Testing the textbook uncertainty estimate for a three-term power-law potential in two dimensions

(a) A particle in two dimensions has H = −∇² + V with V = 9r³ + r²/4 − 10/r (ħ²/2m = 1). E₀ is its lowest energy with angular momentum ℓ = 2. The kinetic energy here is at least 9/⟨r²⟩. Let C be the minimum over s > 0 of F = 9/s² + V(s). Prove or refute the claim E₀ ≥ C.
(b) As in (a), with V = 9r³ + 2r² − 10/r.
(c) As in (a), with V = 9r³ + 9r² − 10/r.

Bounds, including those on C, are rounded outwards (lower ones down, upper ones up). Gaps and percentages come from the rounded numbers as printed.

(a) Writing ψ = r²e^(2iθ)f(r) makes f a radial function in 6 dimensions, with ∇²f = f″ + 5f′/r and weight r⁵.

Jensen's inequality would settle it if V were convex in r², but −10/r is concave in it. Here F = 9s³ + s²/4 − 10/s + 9/s², and
  s²(F − 31/5) = 9s⁵ + s⁴/4 − 31s²/5 − 10s + 9 = (s − 4/5)²(9s³ + 293s²/20 + 442s/25 + 1089/125) + 4(s − 461/500)² + 1499/62500 ≥ 0
while F(4/5) = 576/125 + 4/25 − 25/2 + 225/16 = 12661/2000 < 6.34. So C is at most that, and at least 31/5 = 6.2.

The state f = e^(−a²r²/2) has ⟨rⁿ⁺²⟩/⟨rⁿ⟩ = (n + 6)/(2a²) and ⟨r⟩ = 15√π/(16a), and kinetic energy 3a². So ⟨H⟩ = 3a² + 945√π/(32a³) + 3/(4a²) − 15√π·a/4, which has a minimum near a = 2.22, and a = 7/3 gives E₀ ≤ 49/3 + 3645√π/1568 + 27/196 − 35√π/4 < 5.09. That is less than C, so the claim is false.

A valid lower bound. For real W(r), integrating ‖f′ + Wf‖² by parts gives H = A†A + U, with A = d/dr + W and U = V + div W − W², where div W = W′ + 5W/r (it is enough to treat f that vanish near r = 0). As A†A ≥ 0, E₀ ≥ inf U, and a number lies under U if the difference can be written with no negative term. With W = br + a/r, U = 9r³ + (1/4 − b²)r² + 6b − 2ab − 10/r + (4a − a²)/r², and inf U is largest near a = 0.529 and b = 4.09. For W = 83r/20 + 1/(2r),
  div W = 249/10 + 2/r² and W² = 6889r²/400 + 83/20 + 1/(4r²)
  U = 9r³ − 6789r²/400 + 83/4 − 10/r + 7/(4r²)
  r²(U − 9/2) = 9r⁵ − 6789r⁴/400 + 65r²/4 − 10r + 7/4 = (r − 5/12)²[9r(r − 1)² + (3411/400)(r − 14765/13644)² + 4409/218304] + (1/128)(r − 5/4)² + 61/110592 ≥ 0
so E₀ ≥ 9/2 = 4.5.

So 4.50 ≤ E₀ ≤ 5.09, a gap of 3.9% of the kinetic energy (15.0). Numerically (uncertified) E₀ ≈ 4.826. On the same scale the lower bound misses it by 2.2%, and the upper by 1.8%. C ≈ 6.318 lies above the numerical E₀ by 9.9% of that scale.

(b) Jensen's inequality would settle it if V were convex in r², but −10/r is concave in it. Here F = 9s³ + 2s² − 10/s + 9/s², and
  s²(F − 186/25) = 9s⁵ + 2s⁴ − 186s²/25 − 10s + 9 = (s − 4/5)²(9s³ + 82s²/5 + 512s/25 + 303/875) + (507/35)(s − 253/325)² ≥ 0
while F(3/4) = 243/64 + 9/8 − 40/3 + 16 = 1457/192 < 7.59. So C is at most that, and at least 186/25 = 7.44.

The state f = e^(−a²r²/2) has ⟨rⁿ⁺²⟩/⟨rⁿ⟩ = (n + 6)/(2a²) and ⟨r⟩ = 15√π/(16a), and kinetic energy 3a². So ⟨H⟩ = 3a² + 945√π/(32a³) + 6/a² − 15√π·a/4, which has a minimum near a = 2.27, and a = 7/3 gives E₀ ≤ 49/3 + 3645√π/1568 + 54/49 − 35√π/4 < 6.05. That is less than C, so the claim is false.

A valid lower bound. With W = br + a/r, U = 9r³ + (2 − b²)r² + 6b − 2ab − 10/r + (4a − a²)/r², and inf U is largest near a = 0.529 and b = 4.30. For W = 17r/4 + 9/(16r),
  div W = 51/2 + 9/(4r²) and W² = 289r²/16 + 153/32 + 81/(256r²)
  U = 9r³ − 257r²/16 + 663/32 − 10/r + 495/(256r²)
  r²(U − 11/2) = 9r⁵ − 257r⁴/16 + 487r²/32 − 10r + 495/256 = (r − 1/2)²[(r − 1)²(9r + 1/4) + (171/16)(r − 5/6)²] + 1/64 ≥ 0
so E₀ ≥ 11/2 = 5.5.

So 5.50 ≤ E₀ ≤ 6.05, a gap of 3.5% of the kinetic energy (15.7). Numerically (uncertified) E₀ ≈ 5.864. On the same scale the lower bound misses it by 2.3%, and the upper by 1.2%. C ≈ 7.447 lies above the numerical E₀ by 10% of that scale.

(c) Jensen's inequality would settle it if V were convex in r², but −10/r is concave in it. Here F = 9s³ + 9s² − 10/s + 9/s², and
  s²(F − 91/8) = 9s⁵ + 9s⁴ − 91s²/8 − 10s + 9 = s(s − 3/4)²(9s² + 45s/2 + 459/16) + 19(s − 6691/9728)² + 57143/4980736 ≥ 0
while F(3/4) = 243/64 + 81/16 − 40/3 + 16 = 2213/192 < 11.53. So C is at most that, and at least 91/8 > 11.37.

The state f = e^(−a²r²/2) has ⟨rⁿ⁺²⟩/⟨rⁿ⟩ = (n + 6)/(2a²) and ⟨r⟩ = 15√π/(16a), and kinetic energy 3a². So ⟨H⟩ = 3a² + 945√π/(32a³) + 27/a² − 15√π·a/4, which has a minimum near a = 2.45, and a = 5/2 gives E₀ ≤ 75/4 + 189√π/100 + 108/25 − 75√π/8 < 9.81. That is less than C, so the claim is false.

A valid lower bound. With W = kr + b + a/r, U = 9r³ + (9 − k²)r² − 2bkr − 2ak − b² + 6k + (−2ab + 5b − 10)/r + (4a − a²)/r², and inf U is largest near a = 0.259, b = 0.732 and k = 4.47. For W = 9r/2 + 7/10 + 11/(40r),
  div W = 27 + 7/(2r) + 11/(10r²) and W² = 81r²/4 + 63r/10 + 593/200 + 77/(200r) + 121/(1600r²)
  U = 9r³ − 45r²/4 − 63r/10 + 4807/200 − 1377/(200r) + 1639/(1600r²)
  r²(U − 703/75) = 9r⁵ − 45r⁴/4 − 63r³/10 + 8797r²/600 − 1377r/200 + 1639/1600 = (r − 5/6)²[9r(r − 1/3)² + (39/4)(r − 73/195)² + 389/6240] + (103/800)(r − 1/2)² ≥ 0
so E₀ ≥ 703/75 > 9.37.

So 9.37 ≤ E₀ ≤ 9.81, a gap of 2.4% of the kinetic energy (18.3). Numerically (uncertified) E₀ ≈ 9.617. On the same scale the lower bound misses it by 1.3%, and the upper by 1.1%. C ≈ 11.487 lies above the numerical E₀ by 10% of that scale.